6 bosons with Coulomb and harmonic forces in 2D

In the 2D continuum (ħ = 1), 6 bosons have H = Σ pᵢ²/2 + Σ (−1/rᵢⱼ + 2rᵢⱼ²), with 15 pairs. Bound the lowest energy E at zero total momentum.

Final and intermediate bounds are rounded outwards (lower ones down, upper ones up), with their coefficients rounded in the safe direction. Gaps come from the printed numbers.

1. Hall and Post's identity. At zero total momentum Σ pᵢ² = Σ (pᵢ − pⱼ)²/6, so H is 1/3 of a sum over pairs of h = −∇² − 3/r + 6r².

2. A Coulomb envelope. Positive powers of r are convex in 1/r, so they lie above their tangents, and −∇² − g/r ≥ −g²/(2ℓ + 1)² at angular momentum ℓ.
Touching at r = 0.2, h ≥ −∇² + 0.72 − 3.096/r ≥ 0.72 − 3.096²/1 ≥ −8.866.
So E ≥ 5(−8.866) = −44.33.

3. Local energies. If φu > 0 and Q = r(h − ε)(φu)/φ ≥ 0, then h ≥ ε at that angular momentum, by Barta's inequality. The polynomial u is the series solution of Q = 0, cut off and rounded down.
ε = −9.7, φ = exp(−3.2r − 0.61r²): Q = −ru″ − (1 − 6.4r − 2.44r²)u′ + (0.2 + 1.9r − 7.808r² + 4.5116r³)u.
Then u = 1 + 0.2r gives Q ≥ 3.22r − 6.94r² + 2.95r³ + 0.902r⁴ ≥ r(r − 0.8472)²(4.4783 + 0.902r), term by term.
ε = −8.169, φ = exp(−3.6r − 0.61r²): Q = −ru″ − (1 − 7.2r − 2.44r²)u′ + (0.6 − 2.351r − 8.784r² + 4.5116r³)u.
Then u = 1 + 0.6r + 0.5822r² gives Q ≥ 0.0002r + 0.0024r² + 0.71358r³ − 2.4071r⁴ + 2.6266r⁵ ≥ 0, as 2.4071² ≤ 4·0.71358·2.6266.
The first polynomial gives E ≥ 5(−9.7) = −48.5, and the last E ≥ 5(−8.169) ≥ −40.85.

4. A trial state. With all 6 in exp(−r²/2), the relative motion has the oscillator energy 5, half of it kinetic, and Σ⟨1/rᵢⱼ⟩ = 15·√(π/2) ≥ 18.799 and Σ⟨rᵢⱼ²⟩ = 15·2 = 30.

5. The upper bound. Stretching that state by t gives ⟨H⟩ ≤ 5/(2t²) − 18.799/t + 60t². At t = 0.244, E ≤ −31.48.

Result: −40.85 ≤ E ≤ −31.48. Relative to the trial state's kinetic energy, (5/2)/0.244² ≈ 42.0, the gaps are 30.6% (Coulomb envelope), 40.5% (first polynomial) and 22.3% (last polynomial). The pair's numerical solution, which guided each ε, would give −40.71 (uncertified).

Second case. 6 bosons have H = Σ pᵢ²/2 + Σ (−1/rᵢⱼ + 8rᵢⱼ²), with 15 pairs.

1. Hall and Post's identity. At zero total momentum Σ pᵢ² = Σ (pᵢ − pⱼ)²/6, so H is 1/3 of a sum over pairs of h = −∇² − 3/r + 24r².

2. A Coulomb envelope.
Touching at r = 0.16, h ≥ −∇² + 1.8432 − 3.196608/r ≥ 1.8432 − 3.196608²/1 ≥ −8.376.
So E ≥ 5(−8.376) = −41.88.

3. Local energies.
ε = −7.2, φ = exp(−3.2r − 1.2r²): Q = −ru″ − (1 − 6.4r − 4.8r²)u′ + (0.2 + 1.76r − 15.36r² + 18.24r³)u.
Then u = 1 + 0.2r gives Q ≥ 3.08r − 14.1r² + 15.1r³ + 3.64r⁴ ≥ r(r − 0.41)²(18.0 + 3.64r), term by term.
ε = −6.34, φ = exp(−4.3r − 1.2r²): Q = −ru″ − (1 − 8.6r − 4.8r²)u′ + (1.3 − 7.35r − 20.64r² + 18.24r³)u.
Then u = 1 + 1.3r + 1.38r² gives Q ≥ 1.575r² − 5.487r³ − 4.772r⁴ + 25.17r⁵ ≥ r²(r − 0.35)²(12.8 + 25.17r), term by term.
ε = −6.27, φ = exp(−4.9r − 1.2r²): Q = −ru″ − (1 − 9.8r − 4.8r²)u′ + (1.9 − 12.94r − 23.52r² + 18.24r³)u.
Then u = 1 + 1.9r + 2.322r² + 1.215r³ gives Q ≥ 0.002r + 0.002r² + 3.8260r³ − 18.184r⁴ + 13.776r⁵ + 22.161r⁶ ≥ r³(r − 0.356)²(29.55 + 22.161r), term by term.
The first polynomial gives E ≥ 5(−7.2) = −36, and the last E ≥ 5(−6.27) = −31.35.

4. A trial state. As in the last case.

5. The upper bound. Stretching that state by t gives ⟨H⟩ ≤ 5/(2t²) − 18.799/t + 240t². At t = 0.213, E ≤ −22.26.

Result: −31.35 ≤ E ≤ −22.26. Relative to the trial state's kinetic energy, (5/2)/0.213² ≈ 55.1, the gaps are 35.6% (Coulomb envelope), 24.9% (first polynomial) and 16.5% (last polynomial). The pair's numerical solution would give −31.04 (uncertified).